The Neumann gap of a polyomino of 19 squares

· · A B · · ·
· C D E · F ·
· · G H I J K
L M N · O · ·
· P · · · · ·
· Q R S · · ·

With ∂ψ/∂n = 0 on the boundary of these 19 unit squares, the continuum −∇² has λ₁ = 0. Bound λ₂. Where is its eigenfunction steepest?

Bounds are rounded outwards (lower ones down, upper ones up). Widths come from the printed bounds.

Let m be the mean of ψ on a square. Over adjacent pairs, Σ(m − m′)² ≤ ∫|∇ψ|², and the variance within the squares is at most ∫|∇ψ|²/π². Adding the variances between and within them gives 1/λ₂ ≤ 1/a + 1/π², where a is the gap of the squares' graph Laplacian.

Dropping BE and EH leaves a tree. Join every pair of squares by its path. By Cauchy–Schwarz, 19/a is at most the largest total length of the paths through one link.

link | smaller side | sizes | each side's summed distances to it | total length
GN | LMNPQRS | 7, 12 | 17, 27 | 7×12 + 12×17 + 7×27 = 477
MN | LMPQRS | 6, 13 | 11, 39 | 6×13 + 13×11 + 6×39 = 455
GH | FHIJKO | 6, 13 | 11, 34 | 6×13 + 13×11 + 6×34 = 425
HI | FIJKO | 5, 14 | 6, 47 | 5×14 + 14×6 + 5×47 = 389
MP | PQRS | 4, 15 | 6, 53 | 4×15 + 15×6 + 4×53 = 362
DG | ABCDE | 5, 14 | 5, 41 | 5×14 + 14×5 + 5×41 = 345
PQ | QRS | 3, 16 | 3, 68 | 3×16 + 16×3 + 3×68 = 300
IJ | FJK | 3, 16 | 2, 62 | 3×16 + 16×2 + 3×62 = 266
QR | RS | 2, 17 | 1, 84 | 2×17 + 17×1 + 2×84 = 219
AD | AB | 2, 17 | 1, 57 | 2×17 + 17×1 + 2×57 = 165
RS | S | 1, 18 | 0, 101 | 18 + 101 = 119
FJ | F | 1, 18 | 0, 79 | 18 + 79 = 97
JK | K | 1, 18 | 0, 79 | 18 + 79 = 97
AB | B | 1, 18 | 0, 74 | 18 + 74 = 92
IO | O | 1, 18 | 0, 66 | 18 + 66 = 84
LM | L | 1, 18 | 0, 62 | 18 + 62 = 80
CD | C | 1, 18 | 0, 59 | 18 + 59 = 77
DE | E | 1, 18 | 0, 59 | 18 + 59 = 77

So a ≥ 19/477 and λ₂ ≥ 0.0396. The full Laplacian has the diagonal (2, 2, 1, 4, 3, 1, 3, 3, 3, 3, 1, 1, 3, 2, 1, 2, 2, 2, 1). With 0.0629 taken off it, the pivots are 1.94, 1.42, 0.937, 2.17, 1.38, 0.937, 2.19, 1.24, 2.13, 1.40, 0.223, 0.937, 1.87, 0.259, −1.62, 1.27, 1.15, 1.07, 0.00036. Only O's is negative, so a > 0.0629 and λ₂ ≥ 0.0625. From above, try a bilinear ψ with these corner values:

  ·   ·  −6  −6  −6   ·   ·   ·
  ·  −4  −5  −6  −6 −15 −15   ·
  ·  −5  −4  −4  −7 −13 −15 −16
 11  10   4  −1  −9 −12 −15 −16
 11  11   9   4 −11 −11   ·   ·
  ·  16  18  22  23   ·   ·   ·
  ·  18  20  22  23   ·   ·   ·

Summed from A to S, ∫|∇ψ|² = (4 + 0 + 4 + 16 + 24 + 16 + 244 + 208 + 132 + 40 + 6 + 4 + 166 + 300 + 24 + 310 + 48 + 64 + 6)/6 = 808/3, ∫ψ² = (1192 + 1296 + 730 + 820 + 1200 + 7576 + 172 + 1090 + 3846 + 6826 + 8652 + 4162 + 2680 + 726 + 4170 + 6712 + 11688 + 15160 + 18228)/36 = 48463/18 and ∫ψ = −1/4. Without its mean, ψ gives λ₂ ≤ 0.101. On triangles of diameter h, Crouzeix–Raviart elements with Liu's correction, and conforming linear ones, give these lower and upper bounds:

h | edges | lower | upper | width/upper | time
1 | 132 | 0.073 | 0.103 | 29% | 10 ms
1/2 | 492 | 0.0803 | 0.0921 | 13% | 20 ms
1/4 | 1896 | 0.0835 | 0.0883 | 5.4% | 50 ms
1/8 | 7440 | 0.0849 | 0.0868 | 2.2% | 0.3 s (also bounding λ₃ to λ₆)

As the last mesh also gives λ₃ ≥ 0.209, the level is simple. An accurate trial state spends these percentages of its kinetic energy in each square, uncertified:

 ·  · <1 <1  ·  ·  ·
 · <1  2  1  ·  1  ·
 ·  · 16 12  7  2 <1
<1 14 19  ·  1  ·  ·
 · 16  ·  ·  ·  ·  ·
 ·  4  4  1  ·  ·  ·

G, N and P take 51% of it, on 16% of the area.